Raising a lower bound one operator at a time: 6 electrons in 6 orbitals of 1,2,4-triazole with its C1–H6 bond stretched to 1.75 Å

1,2,4-triazole (C₂H₃N₃, SMILES c1nc[nH]n1, with its heavy atoms numbered from the left), with its C1–H6 bond stretched from 1.07 to 1.75 Å. Bond lengths in Å: C1–N2, C3–N4 1.35; N2–C3, C1–N5 1.31. We keep 6 electrons in 6 localized RHF/6-31G* orbitals, and freeze the other 30. Filled in the mean field: 1 = σ(C1–H6), 2 = π(N2–C3), 3 = π(C1–N5). Empty: 4 = π*(N2–C3–N4), 5 = π*(N2–C1–N5), 6 = σ*(C1–H6).

Let a_p and b_p remove an up and a down electron from orbital p, and E_pq = a_p†a_q + b_p†b_q. Then H = Σ h_pq E_pq + ½ Σ (pq|rs) (E_pq E_rs − δ_qr E_ps) is defined by these rounded integrals, with h_pq = h_qp and (pq|rs) = (qp|rs) = (rs|pq). Any others are set to zero. That can drop small repulsion integrals, apart from their mean field, which we add to h. With that and the rounding, this H is only a model of the active space. Energies are in millihartree.
h11 = −2119, h22 = −2011, h33 = −2064, h44 = −1430, h55 = −1807, h66 = −1782, h16 = −301, h23 = −164, h24 = −139, h25 = 80, h34 = 73, h35 = 138, h45 = −41
(11|11) = 530, (11|22) = 244, (11|33) = 300, (11|44) = 198, (11|55) = 348, (11|66) = 523, (22|22) = 494, (22|33) = 283, (22|44) = 422, (22|55) = 339, (22|66) = 250, (33|33) = 487, (33|44) = 285, (33|55) = 453, (33|66) = 304, (44|44) = 468, (44|55) = 302, (44|66) = 204, (55|55) = 480, (55|66) = 353, (66|66) = 554
(12|12) = 3, (13|13) = 10, (15|15) = 23, (16|16) = 167, (23|23) = 21, (24|24) = 99, (25|25) = 51, (26|26) = 3, (34|34) = 32, (35|35) = 121, (36|36) = 8, (45|45) = 39, (56|56) = 19
(11|16) = 25, (11|23) = 42, (11|24) = 27, (11|25) = −43, (11|34) = −24, (11|35) = −70, (11|45) = 15, (22|16) = 59, (22|24) = 64, (22|25) = 65, (22|34) = 26, (22|35) = −42, (22|45) = 63, (33|16) = 84, (33|23) = 19, (33|24) = 5, (33|25) = −48, (33|34) = −58, (33|35) = 56, (33|45) = −34, (44|16) = 42, (44|23) = −28, (44|24) = −20, (44|25) = 48, (44|34) = 44, (44|45) = 19, (55|16) = 110, (55|23) = 34, (55|24) = 40, (55|25) = −38, (55|34) = −47, (55|35) = −4, (55|45) = −3, (66|23) = 42, (66|24) = 27, (66|25) = −42, (66|34) = −23, (66|35) = −70, (66|45) = 15
(12|13) = 5, (12|15) = −8, (12|26) = 2, (12|36) = 4, (12|56) = −7, (13|15) = −14, (13|26) = 4, (13|36) = 8, (13|56) = −12, (14|15) = 2, (14|56) = 2, (15|26) = −6, (15|36) = −11, (15|46) = 2, (15|56) = 20, (16|23) = 19, (16|24) = 8, (16|25) = −21, (16|34) = −9, (16|35) = −36, (16|45) = 6, (23|24) = 20, (23|25) = −16, (23|34) = −11, (23|35) = −29, (23|45) = 6, (24|25) = 31, (24|34) = −22, (24|35) = −12, (24|45) = 37, (25|34) = 16, (25|35) = 8, (25|45) = 26, (26|36) = 4, (26|56) = −6, (34|35) = −24, (34|45) = 12, (35|45) = −41, (36|56) = −11, (46|56) = 2

E₀ is the lowest energy of this finite-basis H for 6 electrons with total spin 0. ⟨H⟩ is linear in the moments γ_pq = ⟨E_pq⟩ and Γ(pq|rs) = ⟨E_pq E_rs⟩ − δ_qr γ_ps, the spin-free one- and two-electron reduced density matrices (RDMs). As H is real, we can take the state to be real, with γ_pq = γ_qp and Γ(pq|rs) = Γ(rs|pq) = Γ(qp|sr). Minimizing ⟨H⟩ over all values of the moments that meet a chosen set of necessary conditions is a semidefinite program, and gives a lower bound (the variational 2-RDM method, or bootstrap).

Our operators are the excitations E_pq, the triplet excitations M_pq = √6 b_p†a_q, the singlet pairs S_pq = b_q a_p + b_p a_q, the triplet pairs T_pq = √6 a_q a_p, the hole pairs S† and T†, and c_p = √2 a_p and c†. The square roots only clear fractions. Averaging a state over all directions of its spin leaves γ and Γ unchanged, so we always do so, for trial states too. Then γ and Γ determine the averages of our operators' products. Normal ordering gives
⟨M_pq†M_rs⟩ = 3δ_pr γ_qs − Γ(qp|rs) − 2Γ(qs|rp)
⟨S_pq†S_rs⟩ = Γ(pr|qs) + Γ(ps|qr)
⟨T_pq†T_rs⟩ = Γ(pr|qs) − Γ(ps|qr)
For holes, add 2δ_pq w_rs + 2δ_rs w_pq − δ_ps w_rq − δ_rq w_ps to each Γ(pq|rs), where w = δ − γ.

The N-representability conditions that we impose are:
- Sum rules, two for the number of electrons and one for the total spin: Σ γ_pp = 6, Σ_r Γ(pq|rr) = 5γ_pq and Σ_r Γ(pr|rq) = −γ_pq.
- Box bounds: 0 ≤ γ_pp ≤ 2, 0 ≤ Γ(pp|qq) ≤ 4, and any other γ is within ±1 and Γ within ±2.
- ⟨A†A⟩ ≥ 0 for each single operator A above.
- The square O†O has ⟨O†O⟩ ≥ 0 for every real combination O of the operators in a chosen basis, so that their moment matrix ⟨A†B⟩ is positive semidefinite. It has a block for each type of operator, and the constant 1 counts as type E. Complete blocks give the P (S, T), Q (S†, T†) and G (E, M) conditions.

This H is small enough to diagonalize, so we do that first. To make a trial state, we take the main kets of the exact lowest state, and optimize and round their amplitudes. This trial state, which we don't normalize, gives an upper bound. In its kets, pq creates the singlet pair a_p†b_q† + a_q†b_p†, and pp creates a_p†b_p†.
ψ = 200|11 22 33⟩ − 42|22 33 66⟩ − 29|11 22 55⟩ − 23|11 33 44⟩ + 9|11 22 45⟩ − 9|11 23 44⟩ − 8|11 33 45⟩ − 7|11 33 55⟩ + 7|22 55 66⟩ − 6|11 22 44⟩ − 6|11 25 34⟩ − 6|13 22 56⟩ + 5|11 44 55⟩ + 5|33 44 66⟩ − 3|11 22 35⟩ − 3|11 24 33⟩ + 3|16 25 33⟩ − 3|22 33 55⟩ + 2|11 23 55⟩ + 2|15 26 33⟩ − 2|16 22 33⟩ − 2|22 45 66⟩ + 2|23 44 66⟩ + 2|33 45 66⟩ + 2|33 55 66⟩ + |11 24 55⟩ + |13 44 56⟩ + |16 22 34⟩ + |25 34 66⟩
Its energy is U ≈ −7718.138, and its correlation energy, counted from its first ket, is 81. The orbitals hold 1.91, 1.96, 1.94, 0.05, 0.06 and 0.09 electrons, each rounded separately. By the gap we mean U minus the lower bound, and by a gain or loss a rise or fall of the lower bound. We also solve with complete blocks beforehand, and use that bound and E₀ to judge our progress and decide when to stop.

We start from 93 operators, and add 10 by a quick search that, after each solve, takes the candidate with the highest estimated gain per operator. That gives this basis:
Complete blocks: c, c†
Block E: all but E12, E14, E21, E26, E32, E34, E41, E43, E46, E52, E54, E62 and E64
Block M: all but M14, M21, M25, M32, M41, M43, M45, M46, M52 and M62
Block S: all but S12, S14, S23, S25, S26, S34 and S46
Block S†: all but S12†, S14†, S23†, S25†, S26†, S34†, S45† and S46†
Block T: T13, T15, T16, T24, T35, T36, T56
Block T†: T13†, T15†, T16†, T24†, T35†, T36†, T56†
The bound is then −7877.7.

At each step we look for single operators or small groups that would rule out the current minimizer, and shortlist them, mainly by cheap estimates that use ψ. We try each candidate by solving again, and keep the one that raises the bound most per operator. Those that we show or work through are picked afterwards: the winner, and a sample that favours large gains and violations. Choices are made before rounding, and ties or very near ties are broken arbitrarily. Gains, losses and computed bounds follow from the rounded gaps, so a very small gain or loss shows as zero. Moments, matrix entries, weights and other diagnostics are each rounded from unrounded values, so they can disagree in the last digits, or show as zero when small. Numbers are computed in floating point unless they are called proved. Proved bounds are rounded outwards, and the windows between them come from the printed numbers, as do percentages. By the minimizer we mean the optimal moments, taken near their analytic centre if they aren't unique.

In tables, O combines the new operators, and perhaps some already in the basis, so that its square has a negative average at the minimizer.

Steps 1 to 4, showing only what we keep:
step | gap | add | O | ⟨O†O⟩ | in ψ | gain
1 | 159.6 | E34 | E34 − 0.7 E61 | −1.9 | 0.93 | 77.7
2 | 81.9 | E52 | E34 + 0.8 E25 − 0.8 E55 + 0.6 E52 | −0.77 | 0.58 | 29.8
3 | 52.1 | M25 | M25 + 0.4 M61 | −0.82 | 0.89 | 11.2
4 | 40.9 | E43 | E24 − 0.7 E34 + 0.2 E42 − 0.2 E43 | −0.058 | 0.041 | 7.3

The dual solution is a certificate: it writes ⟨H⟩ as the bound plus nonnegative terms, such as weighted squares. A term's slack is its value in ψ, so the slacks add up to the gap and show where the bound, or ψ, falls short. In a tight certificate, an operator's square can therefore have a large weight only if the operator nearly annihilates ψ. A certificate's split into squares isn't unique, so squares that we quote in different places can come from different splits. If a square averages to −v at the minimizer, forcing it up to zero should raise the bound by about kv²/2, where k is its stiffness. A new operator often gains more than that, since it allows other squares too. One extra solve gives the stiffness of every square: 1/k = gᵀ(∇²Φ)⁻¹g, where g is the gradient of that average with respect to the independent moments, and Φ = −μ Σ log det is the interior-point solver's barrier, summed over the blocks and scalar inequalities, at the central path's point with μ = gap/200.

Step 5. The gap is 33.6. We try 24 candidates, and show 10.
Terms with most slack, taking at most one from each block: the square of M12 + 0.93 M26 + 0.28 M65 + 0.23 M51 + … with weight 12 has 7; the square of E33 + 0.61 E55 − 0.61 E45 − 2.95 + … with weight 145 has 5.
The off-diagonal moments that lower the minimizer's energy most, relative to ψ, are Γ(25|25) = −0.23 (−0.07 in ψ; coefficient 51 in ⟨H⟩, counting every term with this moment), Γ(33|34) = 0.06 (0.00 in ψ; coefficient −116 in ⟨H⟩), Γ(16|16) = −0.44 (−0.40 in ψ; coefficient 167 in ⟨H⟩) and γ23 = 0.030 (0.008 in ψ; coefficient −328 in ⟨H⟩).
add | lowest eigenvector of the enlarged matrix | eigenvalue −v | eigenvector's square in ψ | k | kv²/2 | gain
E14 | 0.7 E14 + 0.6 E56 + 0.2 E65 − 0.1 E31 + … | −0.44 | 0.047 | 2.0 | 0.2 | 0.9
E21 | 0.7 E21 − 0.7 E15 − 0.2 E56 + 0.1 E31 + … | −0.29 | 0.023 | 160 | 6.7 | 6.8
E32 | 0.6 E32 + 0.5 E24 + 0.5 E16 − 0.2 E23 + … | −0.10 | 0.026 | 160 | 0.8 | 3.7
M14 | 0.8 M14 + 0.6 M56 − 0.1 M65 − 0.1 M26 + … | −0.33 | 0.12 | 0.89 | <0.1 | 0.5
M21 | 0.7 M21 + 0.7 M15 + 0.07 M31 + 0.04 M36 + … | −0.77 | 0.068 | 16 | 4.7 | 3.2
S14 | 0.6 S56 + 0.6 S14 + 0.4 S15 − 0.3 S36 + … | −0.040 | 0.031 | 440 | 0.4 | 0.8
S25 | 0.7 S25 − 0.5 S66 − 0.2 S11 − 0.2 S16 + … | −0.18 | 0.083 | 150 | 2.4 | 3.9
S25† | 0.7 S25† − 0.7 S11† − 0.1 S66† + 0.06 S35† + … | −0.56 | 0.022 | 37 | 5.8 | 6.7
S26† | 0.7 S26† − 0.6 S15† + 0.4 S36† − 0.2 S13† + … | −0.050 | 0.040 | 450 | 0.6 | 0.9
T45 | 0.7 T16 + 0.7 T45 + 0.03 T24 + … | −0.88 | 0.007 | 1.0 | 0.4 | 0.5
We keep E21, which moves an electron from σ(C1–H6) to π(N2–C3). Since E21 puts an electron into the nearly full π(N2–C3), it nearly annihilates ψ, and its square averages to only 0.042 there. The new certificate has E21 in the square of E56 − 0.92 E21 − 0.88 E31 + 0.34 E15 + …, with weight 26, and its cross terms with E21 supply all of the coefficient −16 of Γ(12|15) in ⟨H⟩.

Step 6. The gap is 26.82. We try 24 candidates, and show 10.
The minimizer has Γ(26|36) = −0.235 (0.00 in ψ; coefficient 8 in ⟨H⟩), γ22 = 1.91, γ66 = 0.102, Γ(22|66) = 0.11, Γ(26|62) = −0.06, Γ(33|66) = 0.177 and Γ(36|63) = −0.087. For O = M36 − 0.1 M62,
⟨O†O⟩ = [3γ66 − 2Γ(33|66) − Γ(36|63)] + 0.01[3γ22 − 2Γ(22|66) − Γ(26|62)] + 0.6Γ(26|36) = 0.039 + 0.056 − 0.141 = −0.046, against 0.070 in ψ.
Adding M62 would give the enlarged matrix the lowest eigenvalue −0.075, whose eigenvector's square has stiffness 90, which suggests a gain of 0.25. It gains 0.50.
Other candidates:
add | eigenvector | −v | in ψ | k | kv²/2 | gain
E32 | 0.6 E32 + 0.6 E16 + 0.4 E24 − 0.2 E23 + … | −0.14 | 0.026 | 120 | 1.2 | 3.72
E46 | 0.7 E15 − 0.7 E46 − 0.06 E36 + 0.05 E31 + … | −0.29 | 0.042 | 1.0 | 0.04 | 0.13
E54 | 0.7 E54 + 0.5 E24 − 0.3 E33 + 0.3 E22 + … | −0.045 | 0.022 | 920 | 0.93 | 3.43
M32 | 0.7 M32 − 0.5 M24 + 0.5 M16 + 0.2 M23 + … | −0.34 | 0.074 | 15 | 0.87 | 1.93
M45 | 0.7 M16 − 0.6 M45 − 0.2 M54 − 0.1 M61 + … | −0.37 | 0.058 | 10 | 0.68 | 2.51
M52 | 0.6 M25 + 0.5 M24 − 0.5 M16 − 0.1 M52 + … | −0.050 | 0.051 | 530 | 0.66 | 1.30
S23 | 0.8 S66 − 0.5 S44 + 0.3 S23 + 0.2 S11 + … | −0.16 | 0.093 | 88 | 1.1 | 2.09
S25† | 0.7 S25† − 0.6 S16† + 0.3 S35† + 0.2 S24† + … | −0.076 | 0.0094 | 520 | 1.5 | 2.81
T45 | 0.7 T16 + 0.7 T45 + 0.04 T24 + … | −0.60 | 0.007 | 0.25 | 0.05 | 0.05
We keep E32, which moves an electron from π(N2–C3) to π(C1–N5). Since E32 puts an electron into the nearly full π(C1–N5), it nearly annihilates ψ, and its square averages to only 0.063 there. The new certificate has E32 in the square of E35 + 0.56 E33 − 0.3 E32 − 0.19 E16 − 1.28 + …, with weight 145, and its cross terms with E32 supply 16 of the coefficient 38 of Γ(16|23) in ⟨H⟩.

Step 7. The gap is 23.10. We try 24 candidates, and show 12.
Slack in each block or other part of the certificate, leaving out any that rounds to zero: E 12.8, M 7.4, S 1.8, S† 1.0, T† 0.1.
Terms with most slack: the square of E33 + 0.67 E55 + 0.65 E35 − 2.91 + … with weight 151 has 5; the square of M54 + 0.88 M44 + 0.72 M35 + 0.36 M23 + … with weight 15 has 2.5; the square of S44 + 0.65 S55 + 0.61 S45 − 0.43 S35 + … with weight 25 has 1.0.
(a) The minimizer has Γ(26|36) = −0.25 (0.00 in ψ; coefficient 8 in ⟨H⟩). For A = S23†, B = S11† and C = S66†,
⟨A†A⟩ = 2 − γ22 − γ33 + Γ(22|33) + Γ(23|32) = 0.04
⟨A†B⟩ = 2Γ(12|13) = −0.03, ⟨B†B⟩ = 4 − 4γ11 + 2Γ(11|11) = 0.20
⟨A†C⟩ = 2Γ(26|36) = −0.51, ⟨B†C⟩ = 2Γ(16|16) = −0.84, ⟨C†C⟩ = 4 − 4γ66 + 2Γ(66|66) = 3.79
So O = A + 0.9B + 0.3C has ⟨O†O⟩ = −0.27, against 0.060 in ψ.
Adding S23† would give eigenvalue −0.18 and stiffness 85, so we expect 1.4. It gains 1.76.
(b) The minimizer has Γ(23|23) = 0.039 (0.009 in ψ; coefficient 21 in ⟨H⟩) and Γ(22|22) = 1.918 (1.948 in ψ). For A = S22†, B = S33† and C = S45†,
⟨A†A⟩ = 4 − 4γ22 + 2Γ(22|22) = 0.127
⟨A†B⟩ = 2Γ(23|23) = 0.0780, ⟨B†B⟩ = 4 − 4γ33 + 2Γ(33|33) = 0.157
⟨A†C⟩ = 2Γ(24|25) = −0.265, ⟨B†C⟩ = 2Γ(34|35) = 0.245, ⟨C†C⟩ = 2 − γ44 − γ55 + Γ(44|55) + Γ(45|54) = 1.89
So O = A − 0.9B + 0.25C has ⟨O†O⟩ = −0.011, against 0.082 in ψ.
Adding S45† would give eigenvalue −0.045 and stiffness 440, so we expect 0.45. It gains 0.76.
(c) The minimizer has Γ(14|56) = −0.208 (0.00 in ψ; coefficient 4 in ⟨H⟩), γ55 = 0.09, γ66 = 0.10, Γ(11|66) = 0.00, Γ(16|54) = 0.00, Γ(16|61) = 0.00, Γ(44|55) = 0.08 and Γ(45|54) = −0.03. For O = M45 − 0.8 M16,
⟨O†O⟩ = [3γ55 − 2Γ(44|55) − Γ(45|54)] + 0.64[3γ66 − 2Γ(11|66) − Γ(16|61)] + 1.6[2Γ(14|56) + Γ(16|54)] = 0.14 + 0.19 − 0.67 = −0.34, against 0.31 in ψ.
Adding M45 would give eigenvalue −0.34 and stiffness 8.5, so we expect 0.49. It gains 1.80.
Gains from other candidates: E54 → 3.03; E62 → 0.69; M21 → 0.20; M43 → 1.29; M46 → 0.08; M52 → 1.04; S14 → 0.74; S23 → 2.83; T45 → 0.06.
We keep E54, which moves an electron from π*(N2–C3–N4) to π*(N2–C1–N5).

Step 8. The gap is 20.07. We try 25 candidates, and show 10.
(a) The minimizer has Γ(26|36) = −0.24 (0.00 in ψ; coefficient 8 in ⟨H⟩), Γ(11|11) = 1.90, Γ(12|13) = −0.02, Γ(16|16) = −0.42, Γ(22|33) = 3.77, Γ(23|32) = −1.88 and Γ(66|66) = 0.097. For O = S66 + 0.2 S11 + 0.2 S23,
⟨O†O⟩ = 2Γ(66|66) + 0.08Γ(11|11) + 0.04[Γ(22|33) + Γ(23|32)] + 0.8Γ(16|16) + 0.8Γ(26|36) + 0.16Γ(12|13) = 0.194 + 0.152 + 0.076 − 0.336 − 0.192 − 0.003 = −0.109, against 0.077 in ψ.
Adding S23 would give eigenvalue −0.14 and stiffness 100, so we expect 1.0. It gains 2.16.
(b) The minimizer has Γ(15|46) = −0.050 (0.00 in ψ; coefficient 4 in ⟨H⟩), Γ(11|44) = 0.056, Γ(14|41) = −0.030, Γ(16|45) = 0.001, Γ(55|66) = 0.035 and Γ(56|65) = −0.020. For O = S56 + 0.9 S14,
⟨O†O⟩ = [Γ(55|66) + Γ(56|65)] + 0.81[Γ(11|44) + Γ(14|41)] + 1.8[Γ(15|46) + Γ(16|45)] = 0.015 + 0.021 − 0.088 = −0.052, against 0.045 in ψ.
Adding S14 would give eigenvalue −0.042 and stiffness 550, so we expect 0.49. It gains 0.63.
(c) The minimizer has Γ(14|56) = −0.20 (0.00 in ψ; coefficient 4 in ⟨H⟩), γ55 = 0.07, γ66 = 0.10, Γ(11|66) = 0.01, Γ(16|54) = 0.00, Γ(16|61) = 0.00, Γ(44|55) = 0.07 and Γ(45|54) = −0.03. For O = M45 − 0.8 M16,
⟨O†O⟩ = [3γ55 − 2Γ(44|55) − Γ(45|54)] + 0.64[3γ66 − 2Γ(11|66) − Γ(16|61)] + 1.6[2Γ(14|56) + Γ(16|54)] = 0.10 + 0.18 − 0.64 = −0.36, against 0.31 in ψ.
Adding M45 would give eigenvalue −0.34 and stiffness 8.6, so we expect 0.50. It gains 2.21.
Gains from other candidates: E26 → 1.30; M14 → 0.16; M46 → 0.08; M52 → 1.84; M62 → 0.62; S23† → 1.56; T45 → 0.07.
We keep M45, which moves an electron from π*(N2–C1–N5) to π*(N2–C3–N4) and flips its spin. The new certificate has M45 in the square of M44 + 0.82 M54 + 0.78 M45 − 0.33 M23 + …, with weight 16, and its cross terms with M45 supply 8.1 of the coefficient 12 of Γ(23|54) in ⟨H⟩.

Step 9. The gap is 17.86. We try 24 candidates, and show 9.
(a) The minimizer has Γ(24|24) = −0.28 (−0.23 in ψ; coefficient 99 in ⟨H⟩) and Γ(24|34) = 0.14 (0.09 in ψ; coefficient −44 in ⟨H⟩). For A = M24, B = M42 and C = M43,
⟨A†A⟩ = 3γ44 − 2Γ(22|44) − Γ(24|42) = 0.138
⟨A†B⟩ = −3Γ(24|24) = 0.844, ⟨B†B⟩ = 3γ22 − 2Γ(22|44) − Γ(24|42) = 5.75
⟨A†C⟩ = −3Γ(24|34) = −0.41, ⟨B†C⟩ = 3γ23 − 2Γ(23|44) − Γ(24|43) = −0.04, ⟨C†C⟩ = 3γ33 − 2Γ(33|44) − Γ(34|43) = 5.69
So O = A − 0.15B + 0.07C has ⟨O†O⟩ = −0.015, against 0.026 in ψ.
Adding M43 would give eigenvalue −0.058 and stiffness 440, so we expect 0.74. It gains 1.41.
(b) The minimizer has Γ(26|36) = −0.27 (0.00 in ψ; coefficient 8 in ⟨H⟩), Γ(11|11) = 1.90, Γ(12|13) = −0.02, Γ(16|16) = −0.42, Γ(22|33) = 3.77, Γ(23|32) = −1.88 and Γ(66|66) = 0.098. For O = S66 + 0.3 S23 + 0.2 S11,
⟨O†O⟩ = 2Γ(66|66) + 0.09[Γ(22|33) + Γ(23|32)] + 0.08Γ(11|11) + 1.2Γ(26|36) + 0.8Γ(16|16) + 0.24Γ(12|13) = 0.196 + 0.170 + 0.152 − 0.324 − 0.336 − 0.005 = −0.147, against 0.17 in ψ.
Adding S23 would give eigenvalue −0.17 and stiffness 84, so we expect 1.2. It gains 2.00.
Gains from other candidates: E26 → 1.38; M21 → 0.21; S25 → 1.14; S12† → 0.09; S23† → 1.73; S45† → 0.82; T25 → 0.53.
We keep S23, which takes a singlet pair from π(N2–C3) and π(C1–N5).

Step 10. The gap is 15.86. We try 24 candidates, and show 8.
Slack by part: E 8.0, M 4.8, S 1.8, S† 0.5, T 0.5, T† 0.3.
Terms with most slack: the square of E35 − 0.85 E24 − 0.79 E16 + 0.55 E44 + … with weight 63 has 2.6; the square of M55 + 0.62 M66 + 0.54 M22 + 0.5 M33 + … with weight 33 has 1.4.
Off the diagonal, the energy is lowered most by Γ(35|35) = −0.32 (−0.28 in ψ; coefficient 121 in ⟨H⟩), Γ(24|24) = −0.27 (−0.23 in ψ; coefficient 99 in ⟨H⟩), Γ(25|25) = −0.15 (−0.07 in ψ; coefficient 51 in ⟨H⟩) and Γ(33|34) = 0.024 (−0.001 in ψ; coefficient −116 in ⟨H⟩).
add | eigenvector | −v | in ψ | k | kv²/2 | gain
E26 | 0.7 E26 − 0.4 E15 + 0.3 E13 + 0.3 E31 + … | −0.069 | 0.024 | 200 | 0.48 | 0.74
M21 | 0.7 M26 + 0.4 M15 + 0.3 M21 + 0.3 M65 + … | −0.0092 | 0.073 | 310 | 0.01 | 0.05
M43 | 0.6 M35 + 0.5 M16 + 0.4 M24 + 0.1 M43 + … | −0.061 | 0.034 | 170 | 0.32 | 0.94
M52 | 0.7 M16 − 0.5 M25 − 0.4 M24 + 0.1 M52 + … | −0.068 | 0.039 | 400 | 0.92 | 1.16
S12 | S56 − 0.1 S12 + 0.09 S15 − 0.07 S13 + … | −0.030 | 0.022 | 890 | 0.40 | 0.63
S23† | 0.7 S11† + 0.7 S23† + 0.2 S16† + 0.2 S66† + … | −0.079 | 0.011 | 180 | 0.56 | 0.73
T45 | 0.8 T16 + 0.6 T45 − 0.08 T35 + … | −0.076 | 0.0064 | 0.12 | <0.01 | 0.01
T25† | 0.6 T35† + 0.6 T24† + 0.5 T25† + 0.3 T16† | −0.033 | 0.016 | 390 | 0.21 | 0.71
We keep M52, which moves an electron from π(N2–C3) to π*(N2–C1–N5) and flips its spin.

Step 11. The gap is 14.70. We try 24 candidates.
As a check, we then solve for each operator not yet in block E, with these gains: E12 → 0.01; E14 → 0.00; E26 → 0.63; E41 → 0.02; E46 → 0.05; E62 → 0.16; E64 → 0.08.
And for each not yet in block M: M14 → 0.00; M21 → 0.07; M32 → 0.91; M41 → 0.06; M43 → 1.22; M46 → 0.00; M62 → 0.03.
And for each not yet in block S: S12 → 0.18; S14 → 0.04; S25 → 0.55; S26 → 0.00; S34 → 0.52; S46 → 0.03.
And for each not yet in block S†: S12† → 0.05; S14† → 0.00; S23† → 0.69; S25† → 1.04; S26† → 0.00; S34† → 0.12; S45† → 0.56; S46† → 0.03.
And for each not yet in block T: T12 → 0.00; T14 → 0.00; T23 → 0.01; T25 → 0.50; T26 → 0.00; T34 → 0.87; T45 → 0.01; T46 → 0.00.
And for each not yet in block T†: T12† → 0.00; T14† → 0.00; T23† → 0.06; T25† → 0.92; T26† → 0.00; T34† → 0.33; T45† → 0.01; T46† → 0.00.
The best of these is also the best of our candidates. We keep M43, which moves an electron from π(C1–N5) to π*(N2–C3–N4) and flips its spin.

Step 12. The gap is 13.48. We try 24 candidates, and show 12.
(a) The minimizer has Γ(12|13) = −0.027 (0.000 in ψ; coefficient 10 in ⟨H⟩) and Γ(26|36) = −0.07 (0.00 in ψ; coefficient 8 in ⟨H⟩). For A = S11†, B = S23† and C = S66†,
⟨A†A⟩ = 4 − 4γ11 + 2Γ(11|11) = 0.19
⟨A†B⟩ = 2Γ(12|13) = −0.055, ⟨B†B⟩ = 2 − γ22 − γ33 + Γ(22|33) + Γ(23|32) = 0.03
⟨A†C⟩ = 2Γ(16|16) = −0.83, ⟨B†C⟩ = 2Γ(26|36) = −0.14, ⟨C†C⟩ = 4 − 4γ66 + 2Γ(66|66) = 3.80
So O = A + 0.9B + 0.2C has ⟨O†O⟩ = −0.12, against 0.012 in ψ.
Adding S23† would give eigenvalue −0.086 and stiffness 190, so we expect 0.70. It gains 0.71.
(b) The minimizer has Γ(13|26) = −0.05 (0.00 in ψ; coefficient 8 in ⟨H⟩). For A = M16, B = M32 and C = M61,
⟨A†A⟩ = 3γ66 − 2Γ(11|66) − Γ(16|61) = 0.290
⟨A†B⟩ = −2Γ(13|26) − Γ(16|23) = 0.100, ⟨B†B⟩ = 3γ22 − 2Γ(22|33) − Γ(23|32) = 0.14
⟨A†C⟩ = −3Γ(16|16) = 1.24, ⟨B†C⟩ = −2Γ(12|36) − Γ(16|32) = 0.02, ⟨C†C⟩ = 3γ11 − 2Γ(11|66) − Γ(16|61) = 5.70
So O = A − 0.6B − 0.2C has ⟨O†O⟩ = −0.043, against 0.068 in ψ.
Adding M32 would give eigenvalue −0.087 and stiffness 68, so we expect 0.26. It gains 0.90.
(c) The minimizer has Γ(15|62) = 0.05 (0.00 in ψ; coefficient −12 in ⟨H⟩). For A = S16† and B = S25†,
⟨A†A⟩ = 2 − γ11 − γ66 + Γ(11|66) + Γ(16|61) = 0.003
⟨A†B⟩ = Γ(12|65) + Γ(15|62) = 0.043, ⟨B†B⟩ = 2 − γ22 − γ55 + Γ(22|55) + Γ(25|52) = 0.03
So O = A − 0.8B has ⟨O†O⟩ = −0.047, against 0.028 in ψ.
Adding S25† would give eigenvalue −0.043 and stiffness 460, so we expect 0.43. It gains 1.09.
Gains from other candidates: E26 → 0.65; E62 → 0.15; M41 → 0.05; M62 → 0.04; S25 → 0.71; S45† → 0.27; T34 → 0.87; T45 → 0.00; T25† → 0.94.
We keep S25†, which puts a singlet pair into π(N2–C3) and π*(N2–C1–N5).

Step 13. The gap is 12.39. We try 24 candidates, and show 6.
add | eigenvector | −v | in ψ | k | kv²/2 | gain
E12 | 0.5 E21 − 0.5 E65 − 0.3 E56 + 0.3 E12 + … | −0.0058 | 0.030 | 1800 | 0.03 | 0.07
E26 | 0.7 E26 + 0.6 E31 − 0.3 E56 + 0.2 E13 + … | −0.051 | 0.018 | 190 | 0.25 | 0.38
M32 | 0.7 M16 − 0.6 M32 − 0.3 M23 − 0.2 M11 + … | −0.10 | 0.050 | 64 | 0.32 | 0.80
S23† | 0.7 S23† + 0.6 S11† + 0.3 S16† + 0.2 S66† + … | −0.066 | 0.0076 | 170 | 0.37 | 0.51
S45† | 0.7 S11† − 0.5 S33† + 0.5 S22† + 0.1 S45† + … | −0.027 | 0.011 | 440 | 0.16 | 0.20
T34 | 0.7 T24 + 0.6 T35 − 0.4 T34 − 0.06 T16 | −0.022 | 0.014 | 6.8 | <0.01 | 0.62
We keep M32, which moves an electron from π(N2–C3) to π(C1–N5) and flips its spin.

Step 14. The gap is 11.59. We try 25 candidates, and show 9.
Slack by part: E 5.8, M 3.4, S 1.0, S† 0.8, T 0.3, T† 0.3.
(a) The minimizer has Γ(15|64) = 0.25 (0.00 in ψ; coefficient 4 in ⟨H⟩), Γ(14|65) = −0.24 (0.00 in ψ; coefficient 4 in ⟨H⟩), Γ(11|66) = 0.00, Γ(16|61) = 0.00, Γ(44|55) = 0.04 and Γ(45|54) = −0.02. For O = T16 + 0.9 T45,
⟨O†O⟩ = [Γ(11|66) − Γ(16|61)] + 0.81[Γ(44|55) − Γ(45|54)] + 1.8[Γ(14|65) − Γ(15|64)] = 0.00 + 0.05 − 0.88 = −0.83, against 0.013 in ψ.
Adding T45 would give eigenvalue −0.46 and stiffness 0.094, so we expect 0.01. It gains 0.00.
(b) The minimizer has Γ(12|13) = −0.016 (0.000 in ψ; coefficient 10 in ⟨H⟩) and Γ(26|36) = −0.08 (0.00 in ψ; coefficient 8 in ⟨H⟩). For A = S11†, B = S23† and C = S66†,
⟨A†A⟩ = 4 − 4γ11 + 2Γ(11|11) = 0.19
⟨A†B⟩ = 2Γ(12|13) = −0.032, ⟨B†B⟩ = 2 − γ22 − γ33 + Γ(22|33) + Γ(23|32) = 0.02
⟨A†C⟩ = 2Γ(16|16) = −0.82, ⟨B†C⟩ = 2Γ(26|36) = −0.15, ⟨C†C⟩ = 4 − 4γ66 + 2Γ(66|66) = 3.80
So O = A + B + 0.2C has ⟨O†O⟩ = −0.090, against 0.014 in ψ.
Adding S23† would give eigenvalue −0.071 and stiffness 140, so we expect 0.35. It gains 0.50.
(c) The minimizer has γ66 = 0.098 (0.089 in ψ) and Γ(15|62) = −0.026 (0.000 in ψ; coefficient −12 in ⟨H⟩). For A = T16† and B = T25†,
⟨A†A⟩ = 6 − 3γ11 − 3γ66 + Γ(11|66) − Γ(16|61) = 0.000
⟨A†B⟩ = Γ(12|65) − Γ(15|62) = 0.051, ⟨B†B⟩ = 6 − 3γ22 − 3γ55 + Γ(22|55) − Γ(25|52) = 0.09
So O = A − 0.4B has ⟨O†O⟩ = −0.026, against 0.022 in ψ.
Adding T25† would give eigenvalue −0.036 and stiffness 280, so we expect 0.18. It gains 0.57.
Gains from other candidates: E12 → 0.22; E14 → 0.00; S12 → 0.18; S46 → 0.01; S46† → 0.02; T25 → 0.49.
We keep T25†, which puts a triplet pair into π(N2–C3) and π*(N2–C1–N5).

Steps 15 to 18, showing only what we keep:
step | gap | add | O | ⟨O†O⟩ | in ψ | gain
15 | 11.02 | S23† | S11† + S23† + 0.3 S66† | −0.17 | 0.044 | 0.89
16 | 10.13 | T34† | T35† + 0.7 T24† + 0.4 T25† − 0.4 T34† | −0.029 | 0.020 | 0.50
17 | 9.63 | S34 | S24 − 0.8 S34 + 0.6 S16 − 0.2 S44 | −0.017 | 0.0063 | 0.36
18 | 9.27 | E64 | E64 − 0.2 E51 | −0.035 | 0.12 | 0.29

With 18 operators added, the bound is −7727.12 and the gap is 8.98. We stop here, because little is left to gain in this way.

To judge what completing one block would gain, we can add up kv²/2 over the negative eigenvectors that it would have at the last minimizer:
block | lowest eigenvalue | Σ kv²/2 | gain
E | −0.013 | <0.01 | 0.22
M | −0.011 | 0.01 | 0.07
S | −0.013 | 0.11 | 0.40
S† | −0.015 | 0.16 | 0.44
T | −0.030 | <0.01 | 0.06
T† | −0.0016 | <0.01 | 0.01
Completing every block, which gives all of P, Q and G, would leave a gap of 7.88. Adding the T1 and T2 conditions as well, ⟨O†O + OO†⟩ ≥ 0 for every cubic O, would leave 1.268.

To see which of the first 17 choices still matter, we take each out of the final basis in turn:
operators | gain when added | loss if removed now
E34 | 77.7 | 3.71
E52 | 29.8 | 4.80
M25 | 11.2 | 1.68
E43 | 7.3 | 2.89
E21 | 6.8 | 1.38
E32 | 3.72 | 1.95
E54 | 3.03 | 1.93
M45 | 2.21 | 1.13
S23 | 2.00 | 0.43
M52 | 1.16 | 1.60
M43 | 1.22 | 1.43
S25† | 1.09 | 0.88
M32 | 0.80 | 0.66
T25† | 0.57 | 1.32
S23† | 0.89 | 0.94
T34† | 0.50 | 0.66
S34 | 0.36 | 0.60

The sum-of-squares certificate for the conditions that we chose, rounded to rational numbers and verified in exact arithmetic, proves E₀ ≥ −7727.13. These are some of its main squares:
weight | operator | slack
259 | E66 + E11 + 0.49 E33 − 2.99 + … | 0.4
195 | E16 + 0.29 E55 + 0.23 E61 − 0.5 + … | 1.1
139 | E35 + 0.86 E33 + 0.64 E55 − 1.72 + … | 0.9
39 | M24 + 0.37 M25 − 0.18 M44 − 0.16 M42 + … | 0.3
36 | M35 + 0.28 M25 − 0.24 M34 − 0.18 M53 + … | 0.3
35 | M16 + 0.25 M66 − 0.22 M61 − 0.09 M32 + … | 0.4
The sum E11 + E66 counts the electrons in σ(C1–H6) and σ*(C1–H6) together, and that number fluctuates much less than its parts: its variance is 0.0008 in ψ, against 0.17 for E66 alone.
To see why E16 and E61 go together, note that E16|22 33 66⟩ = E61|11 22 33⟩. These kets have amplitudes −42 and 200 in ψ, so they cancel in E16 + 0.21 E61. Its square averages to 0.0034 in ψ, against 0.088 for E16 alone.
The sum E33 + E55 counts the electrons in π(C1–N5) and π*(N2–C1–N5) together, and that number fluctuates much less than its parts: its variance is 0.021 in ψ, against 0.11 for E33 alone.

With the trial state, we have proved −7727.13 ≤ E₀ ≤ −7718.13, a window of 9.00, or 11% of ψ's correlation energy. Our earlier diagonalization gave E₀ ≈ −7719.25, so the lower bound is off by 7.88 and the upper by 1.12.